Raising a lower bound with dressed operators: 6 electrons in 6 orbitals of the molecule CCC=[SiH2] with its C2–C3 bond stretched to 3.15 Å

The molecule C₃H₈Si (SMILES CCC=[SiH2], with its heavy atoms numbered from the left), with its C2–C3 bond stretched from 1.51 to 3.15 Å. Bond lengths in Å: C3–Si 1.75; C3–H10 1.08. We keep 6 electrons in 6 atom-centred combinations of RHF/cc-pVDZ orbitals, and freeze the other 34. They are 1 = sp(C3→H10), 2 = s(H10), 3 = p(C2→C3), 4 = sp(C3→C2), 5 = p(C3), 6 = p(Si).

Let a_p and b_p remove an up and a down electron from orbital p, and E_pq = a_p†a_q + b_p†b_q. Then H = Σ h_pq E_pq + ½ Σ (pq|rs) (E_pq E_rs − δ_qr E_ps) is defined by these rounded integrals, with h_pq = h_qp and (pq|rs) = (qp|rs) = (rs|pq). Any others are set to zero. That can drop small repulsion integrals. With that and the rounding, this H is only a model of the active space. Energies are in millihartree.
h11 = −2530, h22 = −1945, h33 = −1211, h44 = −2204, h55 = −2251, h66 = −1315, h12 = −419, h13 = 3, h14 = −63, h15 = −1, h23 = −3, h24 = −5, h25 = 1, h26 = −1, h34 = −32, h46 = −1, h56 = −71
(11|11) = 815, (11|22) = 504, (11|33) = 187, (11|44) = 537, (11|55) = 594, (11|66) = 245, (22|22) = 801, (22|33) = 154, (22|44) = 339, (22|55) = 373, (22|66) = 194, (33|33) = 574, (33|44) = 230, (33|55) = 187, (33|66) = 129, (44|44) = 546, (44|55) = 492, (44|66) = 237, (55|55) = 582, (55|66) = 260, (66|66) = 371
(12|12) = 15, (14|14) = 51, (15|15) = 66, (24|24) = 8, (25|25) = 5, (34|34) = 7, (45|45) = 36, (46|46) = 4, (56|56) = 6
(11|12) = 4, (11|13) = 3, (11|14) = 13, (11|34) = −20, (11|56) = −19, (22|12) = 22, (22|13) = 3, (22|14) = 4, (22|23) = −6, (22|24) = −33, (22|34) = −5, (22|56) = −3, (33|14) = 8, (33|24) = 8, (33|34) = −21, (44|12) = −13, (44|14) = 22, (44|24) = 17, (44|34) = −12, (44|56) = −11, (55|12) = −10, (55|14) = 3, (55|24) = 9, (55|34) = −13, (55|56) = −10, (66|14) = −15
(12|24) = −4, (13|14) = −5, (14|56) = −5, (15|16) = −7, (15|25) = 4, (15|45) = 17, (15|46) = −6, (16|45) = −4, (25|45) = 3, (45|46) = −3

E₀ is the lowest energy of this finite-basis H for 6 electrons with total spin 0. ⟨H⟩ is linear in the moments γ_pq = ⟨E_pq⟩ and Γ(pq|rs) = ⟨E_pq E_rs⟩ − δ_qr γ_ps, the spin-free one- and two-electron reduced density matrices (RDMs). As H is real, we can take the state to be real, with γ_pq = γ_qp and Γ(pq|rs) = Γ(rs|pq) = Γ(qp|sr). Minimizing ⟨H⟩ over all values of the moments that meet a chosen set of necessary conditions is a semidefinite program, and gives a lower bound (the variational 2-RDM method, or bootstrap).

Our operators are the excitations E_pq, the triplet excitations M_pq = √6 b_p†a_q, the singlet pairs S_pq = b_q a_p + b_p a_q, the triplet pairs T_pq = √6 a_q a_p, the hole pairs S† and T†, and c_p = √2 a_p and c†. The square roots only clear fractions. Averaging a state over all directions of its spin leaves γ and Γ unchanged, so we always do so, for trial states too. Then γ and Γ determine the averages of our operators' products. Normal ordering gives
⟨E_pq†E_rs⟩ = δ_pr γ_qs + Γ(qp|rs)
⟨S_pq†S_rs⟩ = Γ(pr|qs) + Γ(ps|qr)
⟨T_pq†T_rs⟩ = Γ(pr|qs) − Γ(ps|qr)
For holes, add 2δ_pq w_rs + 2δ_rs w_pq − δ_ps w_rq − δ_rq w_ps to each Γ(pq|rs), where w = δ − γ.

The N-representability conditions that we impose are:
- Sum rules, two for the number of electrons and one for the total spin: Σ γ_pp = 6, Σ_r Γ(pq|rr) = 5γ_pq and Σ_r Γ(pr|rq) = −γ_pq.
- Box bounds: 0 ≤ γ_pp ≤ 2, 0 ≤ Γ(pp|qq) ≤ 4, and any other γ is within ±1 and Γ within ±2.
- ⟨A†A⟩ ≥ 0 for each single operator A above.
- The square O†O has ⟨O†O⟩ ≥ 0 for every real combination O of the operators in a chosen basis, so that their moment matrix ⟨A†B⟩ is positive semidefinite. It has a block for each type of operator, and the constant 1 counts as type E. Complete blocks give the P (S, T), Q (S†, T†) and G (E, M) conditions.

This H is small enough to diagonalize, so we do that first. To make a trial state, we take the main kets of the exact lowest state, and optimize and round their amplitudes. This trial state, which we don't normalize, gives an upper bound. In its kets, pq creates the singlet pair a_p†b_q† + a_q†b_p†, and pp creates a_p†b_p†.
ψ = 50|12 34 56⟩ + 47|11 34 56⟩ + 34|12 34 55⟩ + 33|22 34 56⟩ + 31|11 34 55⟩ + 27|22 34 55⟩ + 26|12 44 56⟩ + 24|11 34 66⟩ + 24|11 44 56⟩ + 21|12 34 66⟩ + 20|22 44 56⟩ + 17|11 33 56⟩ + 17|11 44 66⟩ + 17|12 44 66⟩ + 16|11 33 55⟩ + 16|12 44 55⟩ + 15|12 33 55⟩ + 15|12 33 56⟩ + 14|11 44 55⟩ + 14|22 44 55⟩ + 13|22 34 66⟩ + 12|22 44 66⟩ + 11|22 33 55⟩ + 9|22 33 56⟩ + 7|11 33 66⟩ + 6|11 36 45⟩ + 6|12 36 45⟩ + 5|12 33 66⟩ + 5|22 36 45⟩ + 3|15 26 34⟩ − 3|23 44 56⟩ − 2|11 23 56⟩ − 2|13 44 56⟩ + 2|14 23 56⟩
Its energy is U ≈ −7803.228, and its correlation energy, counted from the determinant of its most occupied natural orbitals, is 107. The orbitals hold 1.13, 0.87, 0.92, 1.08, 1.11 and 0.89 electrons. By the gap we mean U minus the lower bound, and by a gain or loss a rise or fall of the lower bound. We also solve with complete blocks beforehand, and use that bound and E₀ to judge our progress and decide when to stop.

We start with these operators in the basis:
Complete blocks: M, S†
The bound is then −8042.0.

The solver's cost grows with the size of the moment matrix, so here we add dressed operators: fixed combinations of up to 8 terms, each of which takes only one row. To find candidates, we take the matrix that each block would have if it were complete, as 1 − θ times its value at the minimizer plus θ times its value in ψ. We search it for small submatrices with a negative eigenvalue, and round the lowest eigenvectors of the most promising. There are three ways to use each: imposing only its own square, adding it to the basis as one operator, so that it can mix with the others in its block, and adding each of its terms separately. Each way includes the one before. At each step we try each candidate as one operator, and keep the one that gains most. Afterwards we compare the three ways for the winner and a random sample of the others. Choices are made before rounding, and ties or very near ties are broken arbitrarily. Gains, losses and computed bounds follow from the rounded gaps, so a very small gain or loss shows as zero. Moments, matrix entries, weights and other diagnostics are each rounded from unrounded values, so they can disagree in the last digits, or show as zero when small. Numbers are computed in floating point unless they are called proved. Proved bounds are rounded outwards, and the windows between them come from the printed numbers, as do percentages. By the minimizer we mean the optimal moments, taken near their analytic centre if they aren't unique.

The dual solution is a certificate: it writes ⟨H⟩ as the bound plus nonnegative terms, such as weighted squares. A term's slack is its value in ψ, so the slacks add up to the gap and show where the bound, or ψ, falls short. In a tight certificate, an operator's square can therefore have a large weight only if the operator nearly annihilates ψ. A certificate's split into squares isn't unique, so squares that we quote in different places can come from different splits. If a square averages to −v at the minimizer, forcing it up to zero should raise the bound by about kv²/2, where k is its stiffness. A new operator often gains more than that, since it allows other squares too. One extra solve gives the stiffness of every square: 1/k = gᵀ(∇²Φ)⁻¹g, where g is the gradient of that average with respect to the independent moments, and Φ = −μ Σ log det is the interior-point solver's barrier, summed over the blocks and scalar inequalities, at the central path's point with μ = gap/200.

Step 1. The gap is 238.8. We try 15 candidates, and show 5.
The off-diagonal moments that lower the minimizer's energy most, relative to ψ, are γ14 = 0.08 (0.02 in ψ; coefficient −126 in ⟨H⟩, counting every term with this moment).
The minimizer has Γ(11|66) = 1.62 (1.03 in ψ), Γ(11|33) = 1.58 (1.05 in ψ), Γ(33|66) = 0.14 (0.79 in ψ), γ11 = 1.13, γ33 = 0.94, γ66 = 0.94, Γ(11|11) = 0.45, Γ(33|33) = 0 and Γ(66|66) = 0.04. For O = E11 − 0.8 E33 − 0.8 E66,
⟨O†O⟩ = [γ11 + Γ(11|11)] + 0.64[γ33 + Γ(33|33)] + 0.64[γ66 + Γ(66|66)] − 1.6Γ(11|33) − 1.6Γ(11|66) + 1.28Γ(33|66) = 1.58 + 0.60 + 0.63 − 2.53 − 2.59 + 0.18 = −2.13, against 0.71 in ψ.
θ | O | ⟨O†O⟩ | in ψ | k | kv²/2 | gain from its square | as one operator | as separate terms
0.7 | E33 − 0.9 E55 − 0.8 E11 + 0.6 E66 + 0.5 E56 | −4.4 | 0.47 | 19 | 184 | 130.0 | 130.0 | 139.9
0 | E11 − 0.8 E33 − 0.8 E66 | −2.1 | 0.71 | 66 | 146 | 92.8 | 92.8 | 95.2
0.7 | T34 + 0.6 T23 − 0.4 T12 − 0.4 T13 + 0.1 T14 − 0.1 T24 | −0.16 | 0.047 | 17 | 0.2 | 0.4 | 0.4 | 1.9
0.7 | T34 − 0.8 T12 + 0.4 T23 − 0.28 T13 | −0.12 | 0.032 | 25 | 0.2 | 0.4 | 0.4 | 1.2
0.7 | T12† − 0.4 T14† − 0.4 T24† | −0.12 | 0.013 | 84 | 0.6 | 0.9 | 0.9 | 2.5
We keep E33 − 0.9 E55 − 0.8 E11 + 0.6 E66 + 0.5 E56. The operator E56 − 0.9 E55 takes an electron from the antibonding combination of p(Si) and p(C3), φ6 − 0.9φ5 (where φ_p is orbital p), which holds only 0.12 electrons. So its square averages to only 0.28 in ψ, against 1.6 for E56 alone.

Step 2. The gap is 108.8. We try 15 candidates, and show 5.
Slack in each block or other part of the certificate, leaving out any that rounds to zero: box bounds 8, single operators 9, E 22, M 53, S† 17.
Terms with most slack, taking at most one from each block: the square of E33 − 0.9 E55 − 0.8 E11 + 0.6 E66 + … with weight 48 has 22; the square of M46 + 0.44 M63 − 0.41 M64 + 0.35 M16 + … with weight 24 has 12.
The minimizer has Γ(44|66) = 1.43 (0.99 in ψ), Γ(22|44) = 1.30 (0.95 in ψ), γ22 = 0.85, γ44 = 1.06, γ66 = 0.92, Γ(22|22) = 0.09, Γ(22|66) = 0.64, Γ(44|44) = 0.34 and Γ(66|66) = 0. For O = E44 − 0.8 E66 − 0.6 E22,
⟨O†O⟩ = [γ44 + Γ(44|44)] + 0.64[γ66 + Γ(66|66)] + 0.36[γ22 + Γ(22|22)] − 1.6Γ(44|66) − 1.2Γ(22|44) + 0.96Γ(22|66) = 1.40 + 0.59 + 0.34 − 2.29 − 1.56 + 0.61 = −0.91, against 0.45 in ψ.
θ | O | ⟨O†O⟩ | in ψ | k | kv²/2 | gain from its square | as one operator | as separate terms
0 | E44 − 0.8 E66 − 0.6 E22 | −0.91 | 0.45 | 27 | 11 | 9.0 | 9.5 | 10.4
0.7 | E44 − E66 + 0.4 E11 − 0.4 E12 − 0.4 E22 + 0.4 E65 − 0.3 E43 | −1.7 | 0.13 | 16 | 23 | 22.7 | 23.5 | 43.7
0 | E66 − 0.6 E44 − 0.3 E65 | −0.60 | 0.14 | 88 | 16 | 13.1 | 13.5 | 18.1
0.7 | T12† − 0.9 T14† − 0.8 T24† + 0.5 T56† | −0.46 | 0.047 | 15 | 1.6 | 1.7 | 1.7 | 3.4
0.7 | T12† − 0.8 T14† − 0.7 T24† | −0.32 | 0.035 | 28 | 1.4 | 1.6 | 1.6 | 3.0
We keep E44 − E66 + 0.4 E11 − 0.4 E12 − 0.4 E22 + 0.4 E65 − 0.3 E43. The operator E65 − 1.1 E66 takes an electron from the antibonding combination of p(C3) and p(Si), φ5 − 1.1φ6, which holds only 0.12 electrons. So its square averages to only 0.40 in ψ, against 1.8 for E65 alone.

Step 3. The gap is 85.3. We try 16 candidates, and show 6.
Off the diagonal, the energy is lowered most by γ14 = 0.12 (0.02 in ψ; coefficient −126 in ⟨H⟩), Γ(15|51) = −0.81 (−0.65 in ψ; coefficient 66 in ⟨H⟩), Γ(33|34) = 0.46 (0.29 in ψ; coefficient −42 in ⟨H⟩) and Γ(15|54) = −0.17 (−0.01 in ψ; coefficient 34 in ⟨H⟩).
The minimizer has Γ(66|66) = 0 (0.18 in ψ), Γ(55|66) = 0.68, Γ(56|65) = 0.68 and Γ(56|66) = 0.39. For O = S66 − 0.5 S56,
⟨O†O⟩ = 2Γ(66|66) + 0.25[Γ(55|66) + Γ(56|65)] − 2Γ(56|66) = 0.00 + 0.34 − 0.78 = −0.44, against 0.011 in ψ.
θ | O | ⟨O†O⟩ | in ψ | k | kv²/2 | gain from its square | as one operator | as separate terms
0.7 | E33 + 0.6 E22 − 0.6 E55 − 0.5 E66 − 0.3 E21 − 0.2 E34 + 0.2 E43 | −0.77 | 0.027 | 34 | 10 | 9.4 | 12.0 | 40.9
0.7 | S33 − 0.4 S34 | −0.51 | 0.011 | 380 | 49 | 31.9 | 31.9 | 32.0
0 | S66 − 0.5 S56 | −0.44 | 0.011 | 120 | 12 | 9.2 | 9.2 | 9.2
0 | T23 − 0.5 T13 + 0.4 T34 − 0.3 T24 | −0.50 | 0.13 | 13 | 1.6 | 2.1 | 2.1 | 2.2
0.7 | T23 − 0.7 T13 + 0.6 T34 − 0.4 T24 + 0.3 T14 | −0.71 | 0.053 | 8.0 | 2.0 | 2.4 | 2.4 | 2.5
0 | T34† − 0.4 T13† − 0.4 T56† − 0.3 T12† − 0.3 T23† | −0.23 | 0.031 | 35 | 0.9 | 1.3 | 1.3 | 1.9
We keep S33 − 0.4 S34. To see why S33 and S34 go together, note that S33|12 33 56⟩ = S34|12 34 56⟩. These kets have amplitudes 15 and 50 in ψ, so they cancel in S33 − 0.3 S34. Its square averages to 0.013 in ψ, against 0.21 for S33 alone.

Step 4. The gap is 53.4. We try 15 candidates, and show 5.
Slack by part: single operators 1, E 14, M 25, S 1, S† 12.
Terms with most slack: the square of E66 − 0.79 E11 + 0.69 E33 − 0.62 E55 + … with weight 41 has 14; the square of M12 + 0.87 M22 + 0.56 M44 + 0.5 M33 + … with weight 54 has 4.2; the square of S12† + 0.98 S22† + 0.44 S44† + 0.39 S14† + … with weight 47 has 3.9.
Off the diagonal, the energy is lowered most by γ14 = 0.11 (0.02 in ψ; coefficient −126 in ⟨H⟩), Γ(15|51) = −0.76 (−0.65 in ψ; coefficient 66 in ⟨H⟩), Γ(15|54) = −0.18 (−0.01 in ψ; coefficient 34 in ⟨H⟩) and Γ(14|66) = 0.15 (0.02 in ψ; coefficient −30 in ⟨H⟩).
The minimizer has γ14 = 0.11 (0.02 in ψ; coefficient −126 in ⟨H⟩) and Γ(13|34) = 0.07 (−0.03 in ψ; coefficient 0 in ⟨H⟩). For A = T34†, B = T13† and C = T23†,
⟨A†A⟩ = 6 − 3γ33 − 3γ44 + Γ(33|44) − Γ(34|43) = 0
⟨A†B⟩ = 3γ14 + Γ(13|34) − Γ(14|33) = 0.41, ⟨B†B⟩ = 6 − 3γ11 − 3γ33 + Γ(11|33) − Γ(13|31) = 1.65
⟨A†C⟩ = 3γ24 + Γ(23|34) − Γ(24|33) = 0.00, ⟨B†C⟩ = −3γ12 + Γ(12|33) − Γ(13|32) = −1.43, ⟨C†C⟩ = 6 − 3γ22 − 3γ33 + Γ(22|33) − Γ(23|32) = 1.58
So O = A − 0.5B − 0.4C has ⟨O†O⟩ = −0.32, against 0.030 in ψ.
θ | O | ⟨O†O⟩ | in ψ | k | kv²/2 | gain from its square | as one operator | as separate terms
0.7 | E33 − E55 − E66 + 0.9 E14 + 0.9 E44 + 0.6 E24 − 0.3 E13 | −1.2 | 0.02 | 7.3 | 5.3 | 4.7 | 4.9 | 7.2
0 | E22 − E66 + 0.6 E11 − 0.6 E55 | −0.39 | 0.12 | 59 | 4.5 | 4.1 | 4.1 | 7.7
0.7 | S66 − 0.5 S56 | −0.33 | 0.011 | 85 | 4.6 | 2.8 | 2.9 | 2.9
0 | S66 − 0.4 S55 | −0.17 | 0.076 | 120 | 1.7 | 0.8 | 1.0 | 1.9
0 | T34† − 0.5 T13† − 0.4 T23† | −0.32 | 0.030 | 40 | 2.0 | 1.8 | 1.8 | 2.3
We keep E33 − E55 − E66 + 0.9 E14 + 0.9 E44 + 0.6 E24 − 0.3 E13. The operator E24 + 1.1 E14 puts an electron into the bonding combination of s(H10) and sp(C3→H10), φ2 + 1.1φ1, which already holds 1.98 electrons. So its square averages to only 0.029 in ψ, against 0.63 for E24 alone.

Step 5. The gap is 48.5. We try 19 candidates, and show 4.
The minimizer has Γ(22|22) = 0.19 (0.29 in ψ), Γ(11|22) = 0.60, Γ(12|21) = 0.60 and Γ(12|22) = 0.406. For O = S22 − 0.6 S12,
⟨O†O⟩ = 2Γ(22|22) + 0.36[Γ(11|22) + Γ(12|21)] − 2.4Γ(12|22) = 0.380 + 0.432 − 0.974 = −0.162, against 0.019 in ψ.
θ | O | ⟨O†O⟩ | in ψ | k | kv²/2 | gain from its square | as one operator | as separate terms
0 | E33 − 0.6 E11 + 0.4 E43 − 0.3 E21 − 0.3 E44 − 0.2 E34 + 0.2 E65 | −0.23 | 0.041 | 96 | 2.5 | 2.3 | 4.1 | 11.4
0.7 | E33 − 0.6 E11 − 0.4 E21 + 0.3 E43 − 0.1 E34 | −0.15 | 0.023 | 160 | 1.8 | 1.4 | 5.0 | 8.7
0 | S22 − 0.6 S12 | −0.16 | 0.019 | 120 | 1.5 | 3.0 | 3.0 | 3.6
0.7 | T12 − 0.9 T56 + 0.7 T14 + 0.7 T23 − 0.7 T24 − 0.6 T13 + 0.6 T34 | −0.37 | 0.051 | 3.9 | 0.3 | 0.3 | 0.3 | 1.5
We keep E33 − 0.6 E11 − 0.4 E21 + 0.3 E43 − 0.1 E34.

Step 6. The gap is 43.5. We try 19 candidates, and show 6.
The minimizer has Γ(66|66) = 0.122 (0.18 in ψ), Γ(55|66) = 0.70, Γ(56|65) = 0.70 and Γ(56|66) = 0.345. For O = S66 − 0.5 S56,
⟨O†O⟩ = 2Γ(66|66) + 0.25[Γ(55|66) + Γ(56|65)] − 2Γ(56|66) = 0.244 + 0.350 − 0.690 = −0.096, against 0.011 in ψ.
θ | O | ⟨O†O⟩ | in ψ | k | kv²/2 | gain from its square | as one operator | as separate terms
0 | E55 − 0.8 E66 − 0.6 E33 + 0.6 E44 − 0.6 E56 + 0.3 E65 − 0.2 E43 | −0.35 | 0.11 | 14 | 0.9 | 0.8 | 1.7 | 7.8
0 | E36 + E45 | −0.14 | 0.12 | 29 | 0.3 | 0.2 | 0.2 | 0.2
0 | S66 − 0.5 S56 | −0.10 | 0.011 | 130 | 0.7 | 0.8 | 1.0 | 1.0
0 | S22 − 0.6 S11 | −0.052 | 0.028 | 520 | 0.7 | 0.9 | 0.9 | 1.6
0.7 | S22 − 0.7 S12 | −0.19 | 0.005 | 120 | 2.2 | 3.8 | 3.8 | 3.8
0 | T34† − 0.9 T13† + 0.9 T24† − 0.8 T12† + 0.6 T14† − 0.5 T23† − 0.5 T56† | −0.55 | 0.14 | 3.3 | 0.5 | 0.2 | 0.2 | 1.7
We keep S22 − 0.7 S12. The operator S12 − 1.1 S22 takes an electron from the antibonding combination of sp(C3→H10) and s(H10), φ1 − 1.1φ2, which holds only 0.02 electrons. So its square averages to only 0.062 in ψ, against 1.1 for S12 alone.

Step 7. The gap is 39.7. We try 18 candidates, and show 4.
Slack by part: single operators 0.8, E 12.0, M 16.7, S 1.2, S† 9.0.
Terms with most slack: the square of E33 + 0.97 E66 − 0.97 E11 − 0.58 E44 + … with weight 37 has 12; the square of S11† + 0.57 S44† + 0.42 S55† + 0.39 S14† + … with weight 51 has 3.6.
Off the diagonal, the energy is lowered most by γ14 = 0.07 (0.02 in ψ; coefficient −126 in ⟨H⟩), Γ(14|41) = −0.75 (−0.63 in ψ; coefficient 51 in ⟨H⟩) and Γ(15|51) = −0.69 (−0.65 in ψ; coefficient 66 in ⟨H⟩).
The minimizer has Γ(46|46) = −0.06 (0.00 in ψ; coefficient 4 in ⟨H⟩) and Γ(45|46) = 0.07 (0.00 in ψ; coefficient −6 in ⟨H⟩). For A = S66, B = S44, C = S56 and D = S34,
⟨A†A⟩ = 2Γ(66|66) = 0.29
⟨A†B⟩ = 2Γ(46|46) = −0.11, ⟨B†B⟩ = 2Γ(44|44) = 0.72
⟨A†C⟩ = 2Γ(56|66) = 0.69, ⟨B†C⟩ = 2Γ(45|46) = 0.14, ⟨C†C⟩ = Γ(55|66) + Γ(56|65) = 1.41
⟨A†D⟩ = 2Γ(36|46) = −0.01, ⟨B†D⟩ = 2Γ(34|44) = 0.98, ⟨C†D⟩ = Γ(35|46) + Γ(36|45) = 0.04, ⟨D†D⟩ = Γ(33|44) + Γ(34|43) = 1.53
So O = A + 0.6B − 0.5C − 0.3D has ⟨O†O⟩ = −0.20, against 0.020 in ψ.
θ | O | ⟨O†O⟩ | in ψ | k | kv²/2 | gain from its square | as one operator | as separate terms
0.7 | E55 − 0.8 E33 − 0.8 E66 + 0.7 E44 − 0.7 E56 + 0.4 E65 − 0.3 E43 + 0.2 E34 | −0.35 | 0.038 | 10 | 0.6 | 0.6 | 2.0 | 9.4
0.7 | E55 − 0.5 E33 − 0.5 E56 − 0.4 E66 + 0.3 E65 − 0.1 E43 | −0.13 | 0.016 | 110 | 0.9 | 1.0 | 2.9 | 6.8
0 | S66 + 0.6 S44 − 0.5 S56 − 0.3 S34 | −0.20 | 0.020 | 61 | 1.2 | 1.1 | 2.2 | 3.1
0.7 | S56 − 0.9 S44 − 0.9 S66 − 0.7 S55 + 0.5 S34 | −0.47 | 0.019 | 12 | 1.3 | 1.0 | 3.1 | 4.0
We keep S56 − 0.9 S44 − 0.9 S66 − 0.7 S55 + 0.5 S34. The operator S55 − 1.1 S56 takes an electron from the antibonding combination of p(C3) and p(Si), φ5 − 1.1φ6, which holds only 0.12 electrons. So its square averages to only 0.18 in ψ, against 0.81 for S55 alone.

Step 8. The gap is 36.6. We try 19 candidates, and show 6.
The minimizer has Γ(66|66) = 0.154 (0.181 in ψ), Γ(55|55) = 0.369 (0.404 in ψ) and Γ(56|56) = 0.262. For O = S66 − 0.7 S55,
⟨O†O⟩ = 2Γ(66|66) + 0.98Γ(55|55) − 2.8Γ(56|56) = 0.308 + 0.362 − 0.734 = −0.064, against 0.031 in ψ.
θ | O | ⟨O†O⟩ | in ψ | k | kv²/2 | gain from its square | as one operator | as separate terms
0 | E36 + 0.9 E45 − 0.4 E62 + 0.3 E61 − 0.1 E25 − 0.1 E35 | −0.30 | 0.11 | 28 | 1.3 | 1.2 | 1.2 | 1.2
0.7 | E55 − 0.8 E33 − 0.8 E41 + 0.7 E42 − 0.4 E56 − 0.2 E31 − 0.2 E43 + 0.2 E65 | −0.40 | 0.038 | 13 | 1.0 | 1.0 | 2.0 | 5.6
0 | E36 + E45 − 0.7 E54 − 0.7 E63 | −0.44 | 0.18 | 6.9 | 0.7 | 0.4 | 0.4 | 0.8
0 | S66 − 0.7 S55 | −0.064 | 0.031 | 110 | 0.2 | 0.3 | 0.5 | 0.6
0.7 | T34 + 0.6 T23 − 0.6 T24 − 0.5 T13 + 0.5 T14 | −0.28 | 0.034 | 8.9 | 0.3 | 0.3 | 0.3 | 0.3
0 | T12 + 0.1 T14 | −0.016 | 0.018 | 2700 | 0.3 | 0.4 | 0.4 | 1.0
We keep E55 − 0.8 E33 − 0.8 E41 + 0.7 E42 − 0.4 E56 − 0.2 E31 − 0.2 E43 + 0.2 E65. Note that E55|12 34 55⟩ = E56|12 34 56⟩. These kets have amplitudes 34 and 50 in ψ, so they cancel in E55 − 0.68 E56. Its square averages to 0.34 in ψ, against 1.5 for E55 alone.

Step 9. The gap is 34.6. We try 19 candidates, and show 5.
The minimizer has Γ(66|66) = 0.153 (0.181 in ψ), Γ(55|55) = 0.36 (0.40 in ψ) and Γ(56|56) = 0.265. For O = S66 − 0.7 S55,
⟨O†O⟩ = 2Γ(66|66) + 0.98Γ(55|55) − 2.8Γ(56|56) = 0.306 + 0.353 − 0.742 = −0.083, against 0.031 in ψ.
θ | O | ⟨O†O⟩ | in ψ | k | kv²/2 | gain from its square | as one operator | as separate terms
0.7 | E66 − 0.9 E55 + 0.7 E56 − 0.5 E65 − 0.2 E11 + 0.13 E34 | −0.15 | 0.025 | 110 | 1.2 | 1.4 | 2.9 | 5.5
0 | S66 − 0.7 S55 | −0.083 | 0.031 | 110 | 0.4 | 0.5 | 0.7 | 0.8
0.7 | S66 + 0.7 S12 − 0.7 S55 − 0.6 S22 − 0.3 S11 | −0.17 | 0.032 | 30 | 0.4 | 0.4 | 0.6 | 1.1
0 | T46 − 0.7 T35 − 0.2 T16 + 0.2 T26 − 0.2 T45 | −0.26 | 0.37 | 18 | 0.6 | 0.6 | 0.6 | 0.7
0.7 | T12 + 0.5 T56 + 0.05 T24 | −0.040 | 0.010 | 400 | 0.3 | 0.5 | 0.5 | 1.2
We keep E66 − 0.9 E55 + 0.7 E56 − 0.5 E65 − 0.2 E11 + 0.13 E34.

Step 10. The gap is 31.7. We try 19 candidates, and show 5.
The minimizer has Γ(34|56) = 1.03 (0.76 in ψ; coefficient 0 in ⟨H⟩) and Γ(36|54) = −0.45 (−0.34 in ψ; coefficient 0 in ⟨H⟩). For A = T46, B = T35 and C = T45,
⟨A†A⟩ = Γ(44|66) − Γ(46|64) = 1.34
⟨A†B⟩ = Γ(34|56) − Γ(36|54) = 1.48, ⟨B†B⟩ = Γ(33|55) − Γ(35|53) = 1.42
⟨A†C⟩ = Γ(44|56) − Γ(45|64) = 1.44, ⟨B†C⟩ = Γ(34|55) − Γ(35|54) = 1.14, ⟨C†C⟩ = Γ(44|55) − Γ(45|54) = 1.90
So O = A − 0.7B − 0.3C has ⟨O†O⟩ = −0.25, against 0.36 in ψ.
θ | O | ⟨O†O⟩ | in ψ | k | kv²/2 | gain from its square | as one operator | as separate terms
0.7 | E36 + 0.7 E45 − 0.3 E35 | −0.21 | 0.069 | 70 | 1.5 | 1.9 | 1.9 | 1.9
0 | S66 − 0.9 S22 + 0.6 S12 − 0.6 S55 − 0.3 S14 + 0.3 S24 | −0.17 | 0.037 | 30 | 0.4 | 0.3 | 0.4 | 1.0
0 | S22 − S66 − 0.7 S12 + 0.6 S55 | −0.16 | 0.035 | 27 | 0.3 | 0.2 | 0.4 | 0.6
0 | T46 − 0.7 T35 − 0.3 T45 | −0.25 | 0.36 | 18 | 0.6 | 0.7 | 0.7 | 0.8
0 | T35† − T46† | −0.20 | 0.59 | 7.7 | 0.2 | 0.2 | 0.2 | 0.2
We keep E36 + 0.7 E45 − 0.3 E35. Note that E36|12 44 56⟩ = −E45|12 34 55⟩. These kets have amplitudes 26 and 34 in ψ, so they cancel in E36 + 0.76 E45. Its square averages to 0.11 in ψ, against 0.38 for E36 alone.

Step 11. The gap is 29.80. We try 20 candidates, and show 5.
The minimizer has Γ(15|51) = −0.724 (−0.65 in ψ; coefficient 66 in ⟨H⟩), Γ(26|62) = −0.452 (−0.41 in ψ; coefficient 0 in ⟨H⟩), γ55 = 1.108, γ66 = 0.874 and Γ(15|62) = −0.434. For O = E15 + E26,
⟨O†O⟩ = [γ55 + Γ(15|51)] + [γ66 + Γ(26|62)] + 2Γ(15|62) = 0.384 + 0.422 − 0.868 = −0.062, against 0.075 in ψ.
θ | O | ⟨O†O⟩ | in ψ | k | kv²/2 | gain from its square | as one operator | as separate terms
0 | E55 − 0.7 E33 − 0.4 E56 − 0.3 E21 − 0.2 E12 + 0.2 E34 + 0.2 E65 | −0.12 | 0.049 | 130 | 0.94 | 1.11 | 2.17 | 5.75
0.7 | E33 + E44 − E55 − E66 + 0.8 E31 − 0.8 E32 | −0.25 | 0.023 | 11 | 0.34 | 0.32 | 0.55 | 1.74
0 | E15 + E26 | −0.062 | 0.075 | 180 | 0.35 | 0.49 | 0.71 | 0.75
0.7 | S55 + 0.8 S11 − 0.8 S12 − 0.8 S56 | −0.16 | 0.021 | 23 | 0.29 | 0.20 | 0.53 | 0.98
0.7 | T12† − T34† + 0.7 T56† − 0.4 T14† − 0.4 T24† − 0.1 T23† | −0.26 | 0.043 | 6.9 | 0.23 | 0.18 | 0.18 | 0.46
We keep E55 − 0.7 E33 − 0.4 E56 − 0.3 E21 − 0.2 E12 + 0.2 E34 + 0.2 E65.

Step 12. The gap is 27.63. We try 19 candidates, and show 5.
Terms with most slack: the square of E66 + 0.99 E33 − 0.8 E11 − 0.71 E55 + … with weight 45 has 5; the square of S11† + 0.72 S14† + 0.46 S44† − 0.45 S22† + … with weight 39 has 3.3.
The minimizer has Γ(66|66) = 0.14 (0.18 in ψ) and Γ(35|35) = −0.029 (0.000 in ψ; coefficient 0 in ⟨H⟩). For A = S33, B = S66, C = S55 and D = S34,
⟨A†A⟩ = 2Γ(33|33) = 0.19
⟨A†B⟩ = 2Γ(36|36) = 0.003, ⟨B†B⟩ = 2Γ(66|66) = 0.28
⟨A†C⟩ = 2Γ(35|35) = −0.06, ⟨B†C⟩ = 2Γ(56|56) = 0.50, ⟨C†C⟩ = 2Γ(55|55) = 0.85
⟨A†D⟩ = 2Γ(33|34) = 0.55, ⟨B†D⟩ = 2Γ(36|46) = −0.03, ⟨C†D⟩ = 2Γ(35|45) = 0.08, ⟨D†D⟩ = Γ(33|44) + Γ(34|43) = 1.58
So O = A − B + 0.6C − 0.4D has ⟨O†O⟩ = −0.15, against 0.041 in ψ.
θ | O | ⟨O†O⟩ | in ψ | k | kv²/2 | gain from its square | as one operator | as separate terms
0.7 | E11 − 0.9 E66 − 0.64 E12 + 0.4 E21 − 0.4 E22 + 0.35 E44 − 0.3 E56 + 0.16 E65 | −0.12 | 0.013 | 87 | 0.63 | 0.56 | 1.34 | 8.28
0 | S33 − S66 + 0.6 S55 − 0.4 S34 | −0.15 | 0.041 | 15 | 0.17 | 0.13 | 0.52 | 0.72
0.7 | S66 − 0.9 S33 − 0.8 S22 − 0.7 S55 + 0.6 S34 + 0.5 S12 − 0.4 S44 | −0.32 | 0.047 | 7.1 | 0.36 | 0.24 | 0.67 | 1.18
0 | T12 + 0.1 T14 | −0.011 | 0.018 | 2500 | 0.15 | 0.16 | 0.16 | 0.62
0.7 | T56 − 0.7 T34 + 0.6 T24 − 0.5 T14 | −0.19 | 0.050 | 5.2 | 0.09 | 0.08 | 0.08 | 0.10
We keep E11 − 0.9 E66 − 0.64 E12 + 0.4 E21 − 0.4 E22 + 0.35 E44 − 0.3 E56 + 0.16 E65. Note that E12|12 34 56⟩ = E11|11 34 56⟩ and E12|15 26 34⟩ = −0.5 E11|11 34 56⟩. In ψ, |12 34 56⟩, |15 26 34⟩ and |11 34 56⟩ have amplitudes 50, 3 and 47, so they cancel in E12 − E11. Its square averages to 0.059 in ψ, against 1.4 for E12 alone.

Step 13. The gap is 26.29. We try 17 candidates, and show 6.
The minimizer has Γ(12|21) = 0.594 (0.571 in ψ; coefficient 15 in ⟨H⟩), Γ(12|24) = −0.07 (0.00 in ψ; coefficient −8 in ⟨H⟩), Γ(14|22) = 0.08 (0.02 in ψ; coefficient 8 in ⟨H⟩), Γ(11|22) = 0.594, Γ(22|44) = 0.95 and Γ(24|42) = −0.37. For O = T12 + 0.1 T24,
⟨O†O⟩ = [Γ(11|22) − Γ(12|21)] + 0.01[Γ(22|44) − Γ(24|42)] + 0.2[Γ(12|24) − Γ(14|22)] = 0.0000 + 0.0132 − 0.0300 = −0.0168, against 0.014 in ψ.
θ | O | ⟨O†O⟩ | in ψ | k | kv²/2 | gain from its square | as one operator | as separate terms
0 | E26 + 0.9 E45 + 0.8 E36 − 0.8 E54 + 0.7 E15 − 0.7 E63 + 0.4 E16 | −0.43 | 0.18 | 5.3 | 0.49 | 0.41 | 0.41 | 2.14
0.7 | E15 + E26 + 0.5 E16 + 0.4 E45 + 0.3 E25 + 0.3 E36 | −0.16 | 0.043 | 130 | 1.7 | 1.92 | 1.99 | 2.83
0 | T12 + 0.1 T14 | −0.020 | 0.018 | 3100 | 0.62 | 0.61 | 0.61 | 1.24
0 | T12 + 0.1 T24 | −0.017 | 0.014 | 4200 | 0.61 | 0.61 | 0.61 | 1.03
0 | T56 + 0.8 T34 + 0.5 T12 + 0.2 T24 | −0.20 | 0.076 | 6.8 | 0.14 | 0.14 | 0.14 | 1.42
0.7 | T34† + T56† + 0.4 T14† + 0.4 T24† − 0.15 T13† | −0.27 | 0.055 | 4.0 | 0.15 | 0.14 | 0.14 | 0.31
We keep E15 + E26 + 0.5 E16 + 0.4 E45 + 0.3 E25 + 0.3 E36. Note that E16|12 34 56⟩ = −E26|11 34 56⟩ and E16|15 26 34⟩ = −E26|11 34 56⟩. In ψ, |12 34 56⟩, |15 26 34⟩ and |11 34 56⟩ have amplitudes 50, 3 and 47, so they cancel in E16 + 1.1 E26. Its square averages to 0.037 in ψ, against 0.41 for E16 alone.

With 13 dressed operators, the bound is −7827.53 and the gap is 24.30. We stop here to keep the program small. The operators' squares alone would leave a gap of 47.0, and their separate terms (33 operators) would leave 14.97.
For comparison, a greedy search with up to 13 plain operators picks these, with the gap after each: E11, E33, E55 and E66 → 108.4; E22, E43, E44 and E65 → 63.0; E56 → 47.3; E34 → 32.6; E12 → 28.21; E21 → 24.65; E31 → 23.17.

Completing every block, which gives all of P, Q and G, would leave a gap of 10.42. Adding the T1 and T2 conditions as well, ⟨O†O + OO†⟩ ≥ 0 for every cubic O, would leave 4.03.

The sum-of-squares certificate for the conditions that we chose, rounded to rational numbers and verified in exact arithmetic, proves E₀ ≥ −7827.54. These are some of its main squares:
weight | operator | slack
91 | S12† + 0.84 S22† + 0.31 S11† + 0.14 S14† + … | 0.8
67 | M22 − 0.73 M21 + 0.46 M12 + 0.42 M55 + … | 1.9
53 | S11† − 0.7 S22† + 0.26 S44† + 0.22 S55† + … | 1.8
22 | M56 − 0.69 M55 + 0.52 M12 − 0.31 M33 + … | 1.3
18 | M33 + 0.8 M66 + 0.8 M44 + 0.53 M55 + … | 0.9
18 | M62 − 0.92 M61 + 0.47 M26 + 0.27 M16 + … | 1.6

With the trial state, we have proved −7827.54 ≤ E₀ ≤ −7803.22, a window of 24.32, or 23% of ψ's correlation energy. Our earlier diagonalization gave E₀ ≈ −7806.96, so the lower bound is off by 20.58 and the upper by 3.74.